Pairing of 16 active spin-½ atoms in shells of a 2:1 prolate trap: quasi-spin bounds

The model keeps seven levels at ε = 0, 1, 2, 3, 4, 5, 6 (in model units), with room for Ω = 1, 1, 3, 3, 6, 6, 10 time-reversed pairs. All 16 spin-½ atoms are paired (seniority 0). With p_j pairs in level j, and S₊ = Σ S_j₊ creating a pair in any state,
H = 2 p₂ + 4 p₃ + 6 p₄ + 8 p₅ + 10 p₆ + 12 p₇ − G S₊S₋, G = 0.2.
Bound the lowest energy E in this sector.

Bounds are rounded outwards (lower ones down, upper ones up), and the terms that go into them to the safe side. Gaps come from the printed numbers, unless stated otherwise.

The levels are quasi-spins 1/2, 1/2, 3/2, 3/2, 3, 3, 5, with S_j₊S_j₋ = p_j(Ω_j − p_j + 1). The Fermi sea p = (1, 1, 3, 3, 0, 0, 0) gives E ≤ 32 − 0.2·(1·1 + 1·1 + 3·1 + 3·1) = 30.4. The total quasi-spin is ≤ 15, so its Casimir gives S₊S₋ ≤ 8·23 = 184 and E ≥ 32 − 0.2·184 = −4.8. The state φ that attains 184 fills each level to 4/15, and has energy (4/15)·260 − 36.8 ≤ 32.54.

Schur complement. The state φ draws 8 of 30 places without replacement, so its energy variance is (8·22/29)·[2584/30 − (260/30)²] ≤ 66.894. Orthogonal to φ the quasi-spin is ≤ 14, so S₊S₋ ≤ 7·22 and H ≥ 32 − 0.2·154 = 1.2. With φ's energy rounded down, the lower root of (32.533 − E)(1.2 − E) = 66.894 gives E ≥ −0.81.

Cauchy–Schwarz. With weights w = 0.07, 0.07, 0.14, 0.13, 0.18, 0.18, 0.23 of sum 1, S₊S₋ ≤ Σ S_j₊S_j₋/w_j, so H ≥ Σ f_j(p_j) with convex f_j:
f₁ = −(0.2/0.07) p(2 − p), increments −2.86
f₂ = 2 p − (0.2/0.07) p(2 − p), increments −0.86
f₃ = 4 p − (0.2/0.14) p(4 − p), increments −0.29, 2.57, 5.43
f₄ = 6 p − (0.2/0.13) p(4 − p), increments 1.38, 4.46, 7.54
f₅ = 8 p − (0.2/0.18) p(7 − p), increments 1.33, 3.56, 5.78, 8.00, 10.22, 12.44
f₆ = 10 p − (0.2/0.18) p(7 − p), increments 3.33, 5.56, 7.78, 10.00, 12.22, 14.44
f₇ = 12 p − (0.2/0.23) p(11 − p), increments 3.30, 5.04, 6.78, 8.52, …, 18.96
The 8 smallest increments end at 3.33 (next: 3.56) and give p = (1, 1, 2, 1, 1, 1, 1), so E ≥ −2.858 − 0.858 + 2.285 + 1.384 + 1.333 + 3.333 + 3.304 ≥ 7.92.

Two-level pieces. Write H as a sum of six pieces, each with one step of the spectrum and a share of G, so that E is at least the sum of their minima. With q pairs above level k, a piece is tridiagonal in q, for two quasi-spins that Perron–Frobenius makes maximal.
k | piece | quasi-spins | q | lowest ≥
1 | 2 q − 0.002 S₊S₋ | 1/2, 29/2 | 7 to 8 | 13.675
2 | 2 q − 0.002 S₊S₋ | 1, 14 | 6 to 8 | 11.719
3 | 2 q − 0.054 S₊S₋ | 5/2, 25/2 | 3 to 8 | 0.732
4 | 2 q − 0.06 S₊S₋ | 4, 11 | 0 to 8 | −2.494
5 | 2 q − 0.056 S₊S₋ | 7, 8 | 0 to 8 | −5.172
6 | 2 q − 0.026 S₊S₋ | 10, 5 | 0 to 8 | −3.064
Piece 1 has diagonal (13.676, 15.648) and off-diagonal −0.002·(√176). Shifted by −13.675, its pivots are 0.00100, 1.3 > 0.
Piece 2 has diagonal (11.72, 13.688, 15.664) and off-diagonal −0.002·(√308, √336). Shifted by −11.719, its pivots are 0.00100, 0.737, 3.9 > 0.
Piece 3 has diagonal (2.004, 2.816, 3.844, 5.088, 6.548, 8.224) and off-diagonal −0.054·(√440, √840, √1080, √1064, √720). Shifted by −0.732, its pivots are 1.27, 1.08, 0.834, 0.580, 0.471, 3.0 > 0.
Summing all six, E ≥ 15.39.

Barta. No off-diagonal element of H is positive, so E is at least the least local energy Hψ/ψ of any ψ > 0. With the amplitude Π x_j^p_j on each placement of the 8 pairs, Hψ/ψ = Σ 2ε_j p_j − G[8 + (Σ p_j/x_j)(Σ (Ω_j − p_j) x_j)]. For x = 1, 0.996, 0.777, 0.546, 0.328, 0.25, 0.206, the five lowest of the 1,042 fillings p and the highest are
(1, 0, 0, 0, 1, 6, 0): 68 − 0.2·(8 + 28.049·8.665) ≥ 17.79
(0, 0, 0, 0, 0, 6, 2): 84 − 0.2·(8 + 33.709·9.581) ≥ 17.80
(1, 1, 0, 0, 6, 0, 0): 50 − 0.2·(8 + 20.297·7.529) ≥ 17.83
(1, 1, 3, 0, 3, 0, 0): 38 − 0.2·(8 + 15.012·6.182) ≥ 17.83
(1, 1, 3, 3, 0, 0, 0): 32 − 0.2·(8 + 11.36·5.528) ≥ 17.84
(0, 0, 2, 3, 0, 0, 3): 62 − 0.2·(8 + 22.632·7.683) ≥ 25.62
So E ≥ 17.79.

The projected BCS state (S₁₊ + 0.74 S₂₊ + 0.51 S₃₊ + 0.33 S₄₊ + 0.21 S₅₊ + 0.15 S₆₊ + 0.12 S₇₊)⁸|0⟩/8! has a squared norm of about 0.00497, the t⁸ coefficient of (1 + t) (1 + 0.5476 t) (1 + 0.2601 t)³ (1 + 0.1089 t)³ (1 + 0.0441 t)⁶ (1 + 0.0225 t)⁶ (1 + 0.0144 t)¹⁰. It has ⟨p⟩ ≈ 0.887, 0.809, 1.98, 1.31, 1.38, 0.776, 0.860 and, from unrounded values, Σ 2ε_j⟨p_j⟩ ≤ 46.4925 and ⟨S₊S₋⟩ ≥ 129.8856, so E ≤ 46.4925 − 0.2·129.8856 ≤ 20.516. Barta's least and greatest local energies Hψ/ψ for a converged ψ > 0 (1,042 components, 60 ms) give 20.478 ≤ E ≤ 20.479, with ⟨p⟩ ≈ 0.888, 0.812, 2.00, 1.31, 1.42, 0.786, 0.797. That upper bound is a gain of 9.921 on the sea, of which this projected state misses 0.37%.

The column G = 0.2 gives the gap from each lower bound above to 20.479, as a share of that gain. The other two use their own gains, and retuned, unrounded bounds.
method | G = 0.05 | G = 0.2 | G = 0.8 | time
Casimir | 6694% | 255% | 32% | <1 ms
Schur | 6909% | 215% | 13% | <1 ms
Cauchy–Schwarz | 1327% | 127% | 34% | 0.1 s
two-level pieces | 581% | 51% | 2.2% | 0.2 s
Barta | 423% | 27% | 0.82% | 80 ms